The total spin of the ground state of a Heisenberg magnet on the complete bipartite graph of 3 + 4 sites

Site i has spin sᵢ and spin vector Sᵢ (ħ = 1). How large can the total spin of a ground state be, and how much does a larger spin cost?
  (a) H = 2S₁·S₄ + S₁·S₅ + 2S₁·S₆ + 2S₁·S₇ + 2S₂·S₄ + S₂·S₅ + 2S₂·S₆ + 2S₂·S₇ + 2S₃·S₄ + S₃·S₅ + 2S₃·S₆ + 2S₃·S₇, with all spins 1/2
  (b) H = S₁·S₄ + S₁·S₅ + S₁·S₆ + S₁·S₇ + S₂·S₄ + S₂·S₅ + S₂·S₆ + S₂·S₇ + S₃·S₄ + S₃·S₅ + S₃·S₆ + S₃·S₇, with spin 1 on sites 1, 2 and 3; 1/2 on sites 4, 5, 6 and 7
  (c) H = −S₁·S₄ + 2S₁·S₅ − S₁·S₆ + 2S₁·S₇ + 2S₂·S₄ − S₂·S₅ + 2S₂·S₆ − S₂·S₇ + 2S₃·S₄ − S₃·S₅ + 2S₃·S₆ − S₃·S₇, with all spins 1/2

Bounds are rounded outwards (lower ones down, upper ones up). Percentages come from the rounded numbers as printed.

(a) First take the state with
  S₄ + S₅ + S₆ + S₇ (spin 2) and S₁ + S₂ + S₃ (spin 3/2) coupled to spin 1/2 up, with scalar product −9/2 and ⟨S₁ᶻ⟩ = ⟨S₂ᶻ⟩ = ⟨S₃ᶻ⟩ = −1/6, ⟨S₄ᶻ⟩ = ⟨S₅ᶻ⟩ = ⟨S₆ᶻ⟩ = ⟨S₇ᶻ⟩ = 1/4
In a group of sites at its largest spin p, Sᵢ acts as sᵢ/p times the group's spin, and an inner bond gives sᵢsⱼ. The moments follow from a rule: if spins p and q are coupled to total spin S with Sᶻ = S, the first has the mean z component [S(S+1) + p(p+1) − q(q+1)]/(2S + 2). This gives ⟨H⟩ = 2·(−3/8) − 3/8 + 2·(−3/8) + 2·(−3/8) + 2·(−3/8) − 3/8 + 2·(−3/8) + 2·(−3/8) + 2·(−3/8) − 3/8 + 2·(−3/8) + 2·(−3/8) = −63/8 = −7.875.

Two groups of sites whose spins add up to p and q have, at total spin S, a scalar product of at least [S(S+1) − p(p+1) − q(q+1)]/2. When a block's field μ equals one of its allowed values of S, S(S+1)/2 − μS is least there. A multiplet of spin 3/2 or more has a member with Σᵢ Sᵢᶻ ≥ 3/2. On it, write H as the sum of the left sides in
  −S₅ᶻ ≥ −1/2
  (S₁ + S₂ + S₃)·(S₄ + S₆ + S₇) − (S₁ + S₂ + S₃ + S₄ + S₆ + S₇)ᶻ ≥ (2 − 2·(15/4))/2 − 1 = −15/4
  (S₁ + S₂ + S₃)·(S₄ + S₅ + S₆ + S₇) − (3/2)(S₁ + S₂ + S₃ + S₄ + S₅ + S₆ + S₇)ᶻ ≥ (15/4 − 15/4 − 6)/2 − 9/4 = −21/4
  (5/2)Σᵢ Sᵢᶻ ≥ 15/4
The shared terms add up: −1 − 1·(3/2) + 5/2 = 0 for S₅ᶻ, S₁ᶻ, S₂ᶻ, S₃ᶻ, S₄ᶻ, S₆ᶻ, S₇ᶻ; 1 + 1 = 2 for S₁·S₄, S₁·S₆, S₁·S₇, S₂·S₄, S₂·S₆, S₂·S₇, S₃·S₄, S₃·S₆, S₃·S₇. So its energy is at least −23/4 = −5.75.

Every ground state therefore has spin 1/2, and reaching spin 3/2 costs at least −23/4 + 63/8 = 17/8 = 2.125. Numerically (uncertified) the two energies are −7.975 and −5.482, so that is 85% of the true cost.

(b) First take the state with
  S₁ + S₂ + S₃ (spin 3) and S₄ + S₅ + S₆ + S₇ (spin 2) coupled to spin 1 up, with scalar product −8 and ⟨S₁ᶻ⟩ = ⟨S₂ᶻ⟩ = ⟨S₃ᶻ⟩ = 2/3, ⟨S₄ᶻ⟩ = ⟨S₅ᶻ⟩ = ⟨S₆ᶻ⟩ = ⟨S₇ᶻ⟩ = −1/4
This gives ⟨H⟩ = −2/3 − 2/3 − 2/3 − 2/3 − 2/3 − 2/3 − 2/3 − 2/3 − 2/3 − 2/3 − 2/3 − 2/3 = −8.

A multiplet of spin 2 or more has a member with Σᵢ Sᵢᶻ ≥ 2. On it, write H as the sum of the left sides in
  (S₁ + S₂ + S₃)·(S₄ + S₅ + S₆ + S₇) − 2(S₁ + S₂ + S₃ + S₄ + S₅ + S₆ + S₇)ᶻ ≥ (6 − 12 − 6)/2 − 4 = −10
  2Σᵢ Sᵢᶻ ≥ 4
Here −1·2 + 2 = 0 for S₁ᶻ, S₂ᶻ, S₃ᶻ, S₄ᶻ, S₅ᶻ, S₆ᶻ, S₇ᶻ. So its energy is at least −6.

Every ground state therefore has spin at most 1, and reaching spin 2 costs at least −6 + 8 = 2. Numerically the two energies are −8.000 and −6.000, so that is all of the true cost.

(c) First take 4a + 5b + 3c − 3d, where a = (1,5)(2,4)(3,6), b = (1,5)(2,6)(3,4), c = (1,7)(2,4)(5,6), d = (1,7)(3,6)(4,5) are products of singlets (↑↓ − ↓↑)/√2, with the free spin up. Between two of them, Sᵢ·Sⱼ is −3/4 or 3/4 times the overlap if their bonds link i to j in an odd or even number of steps, and otherwise 0. So
  ⟨a|H|a⟩ = (3/4)(−2 − 2 − 2) = −9/2
  ⟨a|b⟩ = 1/2, ⟨a|H|b⟩ = (3/8)(−2 − 2 − 2 − 2 − 2) = −15/4
  ⟨a|c⟩ = 1/4, ⟨a|H|c⟩ = (3/16)(−2 − 1 − 2 − 2 − 1 − 2 − 1) = −33/16
  ⟨a|d⟩ = −1/4, ⟨a|H|d⟩ = (−3/16)(−1 − 2 − 2 − 2 − 1 − 1 − 2) = 33/16
  ⟨b|H|b⟩ = (3/4)(−2 − 2 − 2) = −9/2
  ⟨b|c⟩ = 1/8, ⟨b|H|c⟩ = (3/32)(−1 − 2 − 1 − 2 − 2 − 1 − 2 − 1 − 2 − 1 − 2 − 1) = −27/16
  ⟨b|d⟩ = −1/8, ⟨b|H|d⟩ = (−3/32)(−1 − 2 − 1 − 2 − 2 − 1 − 2 − 1 − 2 − 1 − 2 − 1) = 27/16
  ⟨c|H|c⟩ = (3/4)(−2 − 2) = −3
  ⟨c|d⟩ = −1/4, ⟨c|H|d⟩ = (−3/16)(−2 − 2 − 1 − 2 − 2 − 1 − 2) = 9/4
  ⟨d|H|d⟩ = (3/4)(−2 − 2) = −3
and ⟨H⟩ = [16·(−9/2) + 40·(−15/4) + 24·(−33/16) − 24·(33/16) + 25·(−9/2) + 30·(−27/16) − 30·(27/16) + 9·(−3) − 18·(9/4) + 9·(−3)]/[16 + 40·(1/2) + 24·(1/4) − 24·(−1/4) + 25 + 30·(1/8) − 30·(−1/8) + 9 − 18·(−1/4) + 9] = −2517/412 ≤ −6.1092.

If the spins of two groups of sites add up to p ≥ q, the scalar product of their spin vectors is at least −q(p + 1). A multiplet of spin 3/2 or more has a member with Σᵢ Sᵢᶻ ≥ 3/2. On it, write H as the sum of the left sides in
  −S₁·S₄ ≥ −1/4
  −S₁·S₆ ≥ −1/4
  −S₂·S₅ ≥ −1/4
  −S₂·S₇ ≥ −1/4
  −S₃·S₅ ≥ −1/4
  −S₃·S₇ ≥ −1/4
  (2/3)S₁·(S₅ + S₇) ≥ −(2/3)·(1/2)·2 = −2/3
  (4/3)[S₁·(S₅ + S₇) − (3/2)(S₁ + S₅ + S₇)ᶻ] ≥ (4/3)[(15/4 − 3/4 − 2)/2 − 9/4] = −7/3
  2[(S₂ + S₃)·(S₄ + S₆) − (S₂ + S₃ + S₄ + S₆)ᶻ] ≥ 2[(2 − 2·2)/2 − 1] = −4
  2Σᵢ Sᵢᶻ ≥ 3
Here 2/3 + 4/3 = 2 for S₁·S₅, S₁·S₇; −(4/3)·(3/2) + 2 = 0 for S₁ᶻ, S₅ᶻ, S₇ᶻ; −2 + 2 = 0 for S₂ᶻ, S₃ᶻ, S₄ᶻ, S₆ᶻ. So its energy is at least −11/2 = −5.5.

Every ground state therefore has spin 1/2, and reaching spin 3/2 costs at least −11/2 + 2517/412 = 251/412 ≥ 0.6092. Numerically the two energies are −6.704 and −4.939, so that is 35% of the true cost.